Young-diagram inequalities for an SU(3) strip with four sites, one square and four heptagons per cell

For each n ∈ ℤ, the sites aₙ, bₙ, cₙ and dₙ have three states (colours), P swaps two sites, and

H = Σₙ [P(aₙ, cₙ) + P(aₙ, dₙ) + P(dₙ, cₙ₊₁) + P(bₙ, aₙ₊₁) + P(cₙ, bₙ₊₁) + P(dₙ, dₙ₊₁)].

Bound the ground-state energy per cell, e, in exact rationals.

Bounds are rounded outwards (lower ones down, upper ones up), but values after ≈ are rounded to the nearest. The gap and percentages come from the printed bounds.

Averaged over n, let x = ⟨P(aₙ, cₙ)⟩, y = ⟨P(aₙ, dₙ) + P(dₙ, cₙ₊₁)⟩/2, z = ⟨P(bₙ, aₙ₊₁) + P(cₙ, bₙ₊₁)⟩/2 and u = ⟨P(dₙ, dₙ₊₁)⟩, so that e = x + 2y + 2z + u. A block here is two groups of sites, with one coupling inside each and one between them. The sum P(A) of all swaps in a group equals Σ(column − row) over the boxes of its Young diagram, which has at most three rows and is written by row lengths. The swaps across are P(A; B) = P(A ∪ B) − P(A) − P(B), and α⊗β → γ gives the diagrams of A, B and A ∪ B. A block's lowest level, averaged over its images under the lattice's symmetries, is a linear inequality on the means, and a linear program combines these.

Single bonds give x ≥ −1, y ≥ −1, z ≥ −1 and u ≥ −1, so e ≥ −1 − 2 − 2 − 1 = −6. Such blocks of three gain nothing in x, y, z and u alone.

Blocks of four sites:
- P(d₁, a₂; c₂, d₂) is least for [11]⊗[2] → [211], at −2 + 1 − 1 = −2, tied with [2]⊗[11] → [211] and [2]⊗[2] → [22], so x + 2y + u ≥ −2 (the last optimum had −4).
Then e = (x + 2y + u) + 2z ≥ −2 − 2 = −4. An optimal point is x = −1, y = 0, z = −1, u = −1. Such blocks of five or six gain nothing in x, y, z and u alone.

All two-group blocks of up to six among nine consecutive sites (ordered a₁, b₁, c₁, d₁, a₂, …), with 20 unknowns, give e ≥ −3.9791 from 16 inequalities, a separate certificate that is not printed.

From above, take products of antisymmetrized blocks. A swap is −1 inside one, and between blocks its mean is the chance of equal colours. Periods of 1, 2 and 3 cells were searched.
- Single sites, repeated every two cells: give colour 1 to a₁, b₁, d₂, colour 2 to c₁, d₁, a₂ and colour 3 to b₂, c₂. Then x = 0, y = 0, z = 0 and u = 0, so e ≤ 0.
- Pairs, repeated every two cells: antisymmetrize b₁a₂ in colours {1, 2}, c₁b₂ in colours {2, 3} and d₁c₂ in colours {2, 3}; give colour 1 to a₁, d₂. Then x = (0 + 1/4)/2 = 1/8, y = (2×0 + 1/2 − 1)/4 = −1/8, z = (−2×1 + 0 + 1/4)/4 = −7/16 and u = 0, so e ≤ −1.
- Up to three sites, repeated every three cells: antisymmetrize a₁c₁b₂ in a singlet, b₁a₂d₂ in a singlet, d₁c₂b₃ in a singlet and a₃c₃d₃ in a singlet. Then x = (−2×1 + 1/3)/3 = −5/9, y = (3×1/3 − 3×1)/6 = −1/3, z = (−3×1 + 3×1/3)/6 = −1/3 and u = 1/3, so e ≤ −14/9 ≈ −1.5556.

Numerically, weighted clusters of 9 sites certify e ≥ −3.913 (0.2 s for the best cluster tried), and a matrix-product state of bond dimension 32 certifies e ≤ −2.492 (4 s). The gap between the rational bounds −3.9791 (from all two-group blocks) and −14/9 is 2.42, about 54% of the best upper bound's depth below the infinite-temperature energy of 2.

The matrix-product state has x = −0.316, y = −0.339, z = −0.658 and u = −0.184 (uncertified).

With coupling J on the u bonds, e = x + 2y + 2z + Ju. Keep to coupled pairs. Other blocks then matter too:
- P(b₁, c₂, d₂; a₂) is least for [21]⊗[1] → [211], at −2 − 0 = −2, so x + y + z ≥ −2.

J | optimal x, y, z, u | e ≥
0 to 1 | 0, −1, −1, 0 | −4
1 to 4 | −1, 0, −1, −1 | −3 − J